Lowest level of a polyomino of 16 squares with hard, free and attractive walls

· · · · · A ·
· · · · · B C
· · · · · D E
· · · F G H ·
· I J K L · ·
M N O P · · ·

In the union of these 16 unit squares, a particle has the energy ∫|∇ψ|² + ∮αψ², so that ∂ψ/∂n + αψ = 0 on the boundary. Here α = −0.5 along the left of M; α = 0 (free, or Neumann) along the top of C; and α = ∞ (hard, ψ = 0) on every other wall. Bound the lowest eigenvalue λ, in the continuum, and decide its sign. Where is the coarse lower bound's slack?

Bounds are rounded outwards (lower ones down, upper ones up). Gaps come from the printed numbers.

Along a straight run of squares, the energy per unit probability is at least the lowest level of an interval with the same length and end coefficients.

direction | runs | length | α at the ends | level ≥
along x | A | 1 | ∞, ∞ | 9.869
along x | BC, DE | 2 | ∞, ∞ | 2.467
along x | FGH | 3 | ∞, ∞ | 1.096
along x | IJKL | 4 | ∞, ∞ | 0.616
along x | MNOP | 4 | −0.5, ∞ | −0.230
along y | ABDH | 4 | ∞, ∞ | 0.616
along y | CE | 2 | 0, ∞ | 0.616
along y | FKP | 3 | ∞, ∞ | 1.096
along y | GL, IN, JO | 2 | ∞, ∞ | 2.467
along y | M | 1 | ∞, ∞ | 9.869

No square's two runs are cheaper than P's, so slicing gives λ ≥ 0.866.

From above, try a piecewise bilinear ψ with these corner values:

· · · · · 0 0 ·
· · · · · 0 0 0
· · · · · 0 0 0
· · · 0 0 0 0 0
· 0 0 0 4 0 0 ·
0 0 7 8 0 0 · ·
0 0 0 0 0 · · ·

Summed over A to P, ∫|∇ψ|² = (0 + 0 + 0 + 0 + 0 + 64 + 64 + 0 + 196 + 340 + 192 + 64 + 0 + 196 + 340 + 256)/6 = 856/3 and ∫ψ² = (0 + 0 + 0 + 0 + 0 + 64 + 64 + 0 + 196 + 676 + 384 + 64 + 0 + 196 + 676 + 256)/36 = 644/9. The integral of ψ² is 0 where α = −0.5. So λ ≤ 642/161 ≤ 3.988.

Hersch's method gives each shared edge its own number p, and adds p∫ψ² over that edge to the energy on one side and −p∫ψ² on the other, which changes nothing in total. Each square then separates into intervals with these Robin coefficients at their ends (α at walls), and λ is at least the lowest square's level. The table gives each interval's two coefficients and its ground state, with rounded constants and coordinates measured within the square, and adds up the exact levels, each rounded down.

square | x ends: ground state | y ends: ground state | level ≥
A | (∞, ∞): sin(πx) | (−2.6, ∞): sinh(2.57(1−y)) | 9.869 − 6.604 = 3.265
B | (∞, −0.4): sin(1.26x) | (0, 2.6): cos(1.15y) | 1.598 + 1.330 = 2.928
C | (0.4, ∞): sin(1.79(1−x)) | (−0.4, 0): cosh(0.678(1−y)) | 3.206 − 0.460 = 2.746
D | (∞, 1.1): sin(2.06x) | (−1, 0): cosh(1.20(1−y)) | 4.247 − 1.440 = 2.807
E | (−1.1, ∞): sinh(0.553(1−x)) | (∞, 0.4): sin(1.79y) | −0.307 + 3.206 = 2.899
F | (∞, 0.4): sin(1.79x) | (−1.1, ∞): sinh(0.553(1−y)) | 3.206 − 0.307 = 2.899
G | (−0.4, 1.4): sin(0.573(1−x) + 0.39) | (0, ∞): cos(πy/2) | 0.328 + 2.467 = 2.795
H | (−1.4, ∞): sinh(1.14(1−x)) | (∞, 1): sin(2.03y) | −1.301 + 4.115 = 2.814
I | (∞, −0.7): sin(0.921x) | (−0.2, ∞): sin(1.43(1−y)) | 0.847 + 2.050 = 2.897
J | (0.7, −0.4): sin(0.135x + 0.19) | (0.2, ∞): sin(1.69(1−y)) | 0.018 + 2.851 = 2.869
K | (0.4, 0.9): cos(1.06x − 0.36) | (0.8, 1.1): cos(1.27y − 0.56) | 1.129 + 1.621 = 2.750
L | (−0.9, ∞): sin(0.542(1−x)) | (∞, 0): sin(πy/2) | 0.294 + 2.467 = 2.761
M | (−0.5, −2.6): cosh(2.64x − 0.19) | (∞, ∞): sin(πy) | −6.966 + 9.869 = 2.903
N | (2.6, −0.7): sin(0.221x + 0.085) | (∞, 0.2): sin(1.69y) | 0.048 + 2.851 = 2.899
O | (0.7, 0.1): cos(0.825x − 0.70) | (∞, −0.2): sin(1.43y) | 0.679 + 2.050 = 2.729
P | (−0.1, ∞): sin(1.50(1−x)) | (∞, −0.8): sin(0.759y) | 2.263 + 0.576 = 2.839

Hence λ ≥ 2.729, set by O. Subdividing tightens this. Each row below uses the optimal p on its grid for the lower bound, and Rayleigh–Ritz with piecewise biquadratic functions for the upper one. The best trial state's kinetic energy is 3.14. Graded parts grow as 1:3:5:… from both ends.

parts per side | numbers p | functions | lower | upper | gap/kinetic energy | time
1 | 19 | 41 | 2.803 | 3.189 | 12% | 8 ms
2 equal | 102 | 211 | 2.979 | 3.156 | 5.6% | 20 ms
4 graded | 460 | 935 | 3.077 | 3.140 | 2.0% | 50 ms
8 graded | 1944 | 3919 | 3.117 | 3.137 | 0.64% | 0.2 s
16 graded | 7984 | 16031 | 3.1303 | 3.1356 | 0.17% | 1.1 s

The attraction is too weak to pull λ below zero, which slicing is the first to prove.

With undivided squares, the best p makes all 16 levels equal, and their Lagrange multipliers act as probabilities. On the best trial state the 16 inequalities have a total slack of 3.1356 − 2.803 ≈ 0.33. The shares, uncertified, are:

square | multiplier | trial probability | slack
K | 29.1% | 23.8% | 63.7%
J | 18.0% | 22.8% | 8.7%
O | 15.5% | 20.2% | 1.5%
P | 8.6% | 9.6% | 4.9%
N | 4.3% | 6.4% | 3.6%
I | 3.6% | 5.7% | 0.7%
L | 6.6% | 4.2% | 5.5%
F | 6.1% | 4.1% | 5.1%
G | 6.4% | 3.0% | 4.5%
M | 0.1% | 0.1% | 0.5%
H | 0.7% | 0.1% | 1.2%
the other five together | 1.0% | <0.1% | 0.1%